Blume–Capel model on the trillium lattice, with J₁, h and D

The infinite trillium lattice has sites (2,1,−1), (0,0,0), (−1,2,1), (1,−1,2), repeated with periods (4,0,0), (0,4,0) and (0,0,4), with metric R² = x² + y² + z². Each site has a spin S = 0 or ±1, and H = Σ J SᵢSⱼ + Σ D Sᵢ² − Σ h Sᵢ, counting each pair once, with couplings labelled by symmetry class.

class | R² | example | pairs per site
1 | 6 | (2,1,−1) to (0,0,0) | 3

Bound the ground-state energy per site, E₀, for (J₁, h, D) = (2, 8, 3), (5, 29, 3), (3, 1, 2) and (−5, 1, 5).

With spatial averages M = ⟨S⟩, Q = ⟨S²⟩ and C = ⟨SᵢSⱼ⟩, the energy per site is E = 3J₁C₁ − hM + DQ. An inequality that holds in every state of a small cluster can be averaged over all the cluster's symmetry images. That makes it a linear constraint on these moments in any configuration, periodic or not. Below, a, b, c, … are the values on a cluster's sites, in order, and brackets give the classes of their pairs. Each step adds a constraint that the last optimum violates, and minimizes E again. The steps were picked from a wider search, with the final certificate known.

For (2, 8, 3), E = −8M + 3Q + 6C₁. Term by term, E ≥ −14 at the moments (M, Q, C₁) = (1, 0, −1).
On the site a (0,0,0), the integer N = a has ⟨N⟩ = M and ⟨N²⟩ = Q, so N(N−1) ≥ 0 gives L₁ = −M + Q ≥ 0. It was −1 at the last optimum; now linear programming gives E ≥ −11 at (1, 1, −1).
On (2,1,−1), (0,0,0) [in class 1], (a+b)(a+b−1) ≥ 0 gives L₂ = −M + Q + C₁ ≥ 0. It was −1; now E ≥ −5 at (1, 1, 0).
On the sites of L₂, (a+b−1)(a+b−2) ≥ 0 gives L₃ = 1 − 3M + Q + C₁ ≥ 0. It was −1; now E ≥ −4 at (1/2, 1, −1/2).
On the sites of L₂, −a − b + ab ≥ −1 in all 3² states, so L₄ = 1 − 2M + C₁ ≥ 0. It was −1/2; now E ≥ −3 at (0, 1, −1).
On the equilateral triangle a (−2,1,−1), b (0,0,0), c (−1,2,1) [all pairs in class 1], (a+b+c−1)(a+b+c−2) ≥ 0 gives L₅ = 2 − 9M + 3Q + 6C₁ ≥ 0. It was −1; now E ≥ −13/6 at (−1/6, 5/6, −1).
On the sites of L₅, (a+b+c)(a+b+c−1) ≥ 0 gives L₆ = −M + Q + 2C₁ ≥ 0. It was −1; now E ≥ −5/3 at (1/3, 1/3, 0).
The certificate is E + 5/3 = (5/6)L₅ + (1/2)L₆, in which no term is negative. From above, a search of periodic cells suggests S = −1 where z ≡ 0 mod 3; otherwise S = +1 (12-site cell). Per cell SᵢSⱼ sums to −12 over 36 pairs, and the moments are (1/3, 1, −1/3), so E₀ = −5/3.
Relative to the ordering energy (a uniformly random configuration’s energy minus this one’s), 2 + 5/3 = 11/3, the gap went 336%, 255%, 91%, 64%, 36%, 14%, 0, and dropping one constraint reopens it to 23% (L₅) or 14% (L₆). The simpler choice of S = +1 everywhere has moments (1, 1, 1), so the certificate's nonzero terms are L₅ = 2 and L₆ = 2, and it lies (5/6)·2 + (1/2)·2 = 8/3 above the lower bound.

For (5, 29, 3), E = −29M + 3Q + 15C₁. With L₁ to L₆, E ≥ −37/3 at (2/3, 2/3, 1/3).
The certificate is E + 37/3 = L₁ + 11L₄ + (2/3)L₅. Take S = 0 where z ≡ 0 mod 3; otherwise S = +1 (12-site cell). Per cell SᵢSⱼ sums to 12 over 36 pairs, which matches the optimum, so E₀ = −37/3.
Relative to the ordering energy, 2 + 37/3 = 43/3, dropping one constraint reopens the gap to 16% (L₄) or 4.7% (L₅). Dropping just L₁ costs nothing. For general couplings the multipliers are (h + D − 6J₁)/2 on L₁, h − 3J₁ − D on L₄ and (6J₁ − h + D)/6 on L₅. Varying h alone, the proof holds for 27 ≤ h ≤ 33. Below 27 the structure is beaten by S = −1 where z ≡ 0 mod 3; otherwise S = +1 (12-site cell), with moments (1/3, 1, −1/3). Above 33 it is beaten by S = +1 everywhere, with moments (1, 1, 1).

For (3, 1, 2), E = −M + 2Q + 9C₁. With L₁ to L₆, E ≥ −6 at (−1, 1, −1).
On the sites of L₂, (a+b)(a+b+1) ≥ 0 gives L₇ = M + Q + C₁ ≥ 0. It was −1; now E ≥ −11/3 at (−1/3, 1, −2/3).
On the sites of L₅, (a+b+c)(a+b+c+1) ≥ 0 gives L₈ = M + Q + 2C₁ ≥ 0. It was −2/3; now E ≥ −5/2 at (0, 1, −1/2).
On the sites of L₅, ab + ac + bc ≥ −1 in all 3³ states, so L₉ = 1 + 3C₁ ≥ 0. It was −1/2; now E ≥ −5/3 at (0, 2/3, −1/3).
The certificate is E + 5/3 = (3/2)L₆ + (1/2)L₈ + (5/3)L₉. Take S = −1 where z ≡ 0 mod 3; S = +1 for 2; otherwise S = 0 (12-site cell). Per cell SᵢSⱼ sums to −12 over 36 pairs, which matches the optimum, so E₀ = −5/3.
Relative to the ordering energy, 4/3 + 5/3 = 3, the gap went 144%, 67%, 28%, 0, and dropping one constraint reopens it to 17% (L₆), 5.6% (L₈) or 28% (L₉). As M = −(1/2)L₆ + (1/2)L₈, any configuration within ε of E₀ has −(1/3)ε ≤ M ≤ ε.

For (−5, 1, 5), E = −M + 5Q − 15C₁. With L₁ to L₉, E ≥ −15 at (0, 0, 1).
On the sites of L₂, (a−b)(a−b−1) ≥ 0 gives L₁₀ = Q − C₁ ≥ 0. It was −1; now E ≥ −11 at (1, 1, 1).
The certificate is E + 11 = L₁ + 4L₁₀ + 11(1 − C₁). Take S = +1 everywhere. Per cell SᵢSⱼ sums to 12 over 12 pairs, which matches the optimum, so E₀ = −11.
Relative to the ordering energy, 10/3 + 11 = 43/3, the gap went 28%, 0, and dropping one constraint reopens it to 28% (L₁₀). Dropping just L₁ costs nothing. For general couplings the multipliers are h on L₁, D − h on L₁₀ and h − 3J₁ − D on (1 − C₁). Varying h alone, the proof holds for 0 ≤ h ≤ 5.

The searches whose results were kept took 0.2 s.